A particle in a polyiamond of 30 triangles

·· ·· ▲A ·· ·· ·· ·· ·· ··
·· ▲B ▼C ▲D ▼E ▲F ▼G ▲H ··
▲I ▼J ▲K ▼L ▲M ▼N ▲O ▼P ▲Q
▼R ▲S ▼T ▲U ▼V ▲W ▼X ▲Y ··
▲Z ▼a ▲b ▼c ▲d ·· ·· ·· ··

These equilateral triangles of side 1 are joined along their common edges. Bound the lowest eigenvalue λ₁ of the continuum −∇² with hard walls. How fast do the bounds converge?

Bounds are rounded outwards (lower ones down, upper ones up), and the tabulated levels μ are rounded down. Gaps and errors come from the printed numbers.

The area is 15√3/2, so Faber–Krahn gives λ₁ ≥ 1.398. Along the three lattice directions, chord lengths ℓ are at most (5, 4, 4) in K, L and M; (4, 4, 4) in D, T, U and V; (5, 4, 3) in J and N. Each chord costs at least π²/ℓ², |∇ψ|² is 2/3 of the three squared derivatives' sum, and no triangle, listed or not, has a smaller Σ1/ℓ² than the first, so λ₁ ≥ (2π²/3)(1/25 + 1/16 + 1/16) ≥ 1.085.

Crouzeix–Raviart functions are linear on each triangle and match only at edge midpoints. Their lowest level μ obeys μu = 16u − 4s, where s sums u over the other edges of an edge's two triangles. By Collatz–Wielandt, the largest s/u for any positive u on the 36 inner edges bounds μ from below:

edge | u | s | s/u ≤
AC | 23 | 31 + 50 = 81 | 3.522
BC | 31 | 23 + 38 + 50 = 111 | 3.581
BJ | 38 | 31 + 36 + 70 = 137 | 3.606
CD | 50 | 23 + 31 + 47 + 79 = 180 | 3.600
DE | 47 | 50 + 79 + 40 = 169 | 3.596
DL | 79 | 50 + 47 + 92 + 96 = 285 | 3.608
EF | 40 | 47 + 33 + 63 = 143 | 3.575
FG | 33 | 40 + 63 + 15 = 118 | 3.576
FN | 63 | 40 + 33 + 87 + 66 = 226 | 3.588
GH | 15 | 33 + 21 = 54 | 3.600
HP | 21 | 15 + 42 + 18 = 75 | 3.572
IJ | 36 | 38 + 21 + 70 = 129 | 3.584
IR | 21 | 36 + 37 = 73 | 3.477
JK | 70 | 38 + 36 + 92 + 87 = 253 | 3.615
KL | 92 | 79 + 70 + 87 + 96 = 332 | 3.609
KT | 87 | 70 + 92 + 69 + 83 = 314 | 3.610
LM | 96 | 79 + 92 + 87 + 89 = 347 | 3.615
MN | 87 | 63 + 96 + 89 + 66 = 314 | 3.610
MV | 89 | 96 + 87 + 81 + 57 = 321 | 3.607
NO | 66 | 63 + 87 + 42 + 46 = 238 | 3.607
OP | 42 | 21 + 66 + 46 + 18 = 151 | 3.596
OX | 46 | 66 + 42 + 35 + 23 = 166 | 3.609
PQ | 18 | 21 + 42 = 63 | 3.500
RS | 37 | 21 + 69 + 42 = 132 | 3.568
ST | 69 | 87 + 37 + 42 + 83 = 249 | 3.609
Sa | 42 | 37 + 69 + 19 + 26 = 151 | 3.596
TU | 83 | 87 + 69 + 81 + 62 = 299 | 3.603
UV | 81 | 89 + 83 + 62 + 57 = 291 | 3.593
Uc | 62 | 83 + 81 + 32 + 26 = 222 | 3.581
VW | 57 | 89 + 81 + 35 = 205 | 3.597
WX | 35 | 46 + 57 + 23 = 126 | 3.600
XY | 23 | 46 + 35 = 81 | 3.522
Za | 19 | 42 + 26 = 68 | 3.579
ab | 26 | 42 + 19 + 32 = 93 | 3.577
bc | 32 | 62 + 26 + 26 = 114 | 3.563
cd | 26 | 62 + 32 = 94 | 3.616

So μ ≥ 16 − 4×47/13 = 20/13, from cd. Liu's bound 1/λ₁ ≤ 1/μ + (0.1893h)² allows for what such functions miss on triangles of side h. With h = 1 it gives λ₁ ≥ 1.458. From above, take a continuous piecewise linear ψ with these values on the lattice with h = 1/2, where dots lie on the wall:

             ·
           ·   ·
         ·   3   ·   ·   ·   ·   ·
       ·   6   9   9   8   6   4   ·
     ·   8  14  17  16  13   9   4   ·
   ·   8  15  19  20  17  13   7   2   ·
 ·   5  12  18  19  17  13   8   ·   ·   ·
   ·   7  13  16  13   9   6   3   ·
     ·   7  10   9   ·   ·   ·   ·   ·
   ·   2   5   5   3   ·
 ·   ·   ·   ·   ·   ·   ·

With Σψ² = 5393 and Σψψ′ = 14324 over neighbouring pairs, λ₁ ≤ 32(16179 − 14324)/(16179 + 14324) ≤ 1.947. On finer meshes, the same two methods give:

h | edges | μ | lower | upper | gap/upper | time
1/2 | 162 | 1.727322 | 1.7010 | 1.9355 | 12% | 10 ms
1/4 | 684 | 1.777893 | 1.77084 | 1.85319 | 4.4% | 20 ms
1/8 | 2808 | 1.79761 | 1.79580 | 1.82637 | 1.7% | 50 ms
1/16 | 11376 | 1.805437 | 1.80498 | 1.81686 | 0.65% | 0.6 s (also bounding λ₂ to λ₅)

Given λ₂ ≥ 3.56 from the last mesh, Lehmann–Goerisch with 2089 quartic functions narrows this to 1.810845 ≤ λ₁ ≤ 1.810898.

Against λ₁ ≈ 1.81087, halving h divides the lower bound's error by 2.74, 2.66 and 2.56 in turn, and the upper bound's by 2.94, 2.73 and 2.59. The widest corners are 300°, where ψ grows as r^(3/5), so the factor should tend to 2^(6/5) = 2.30 rather than 4.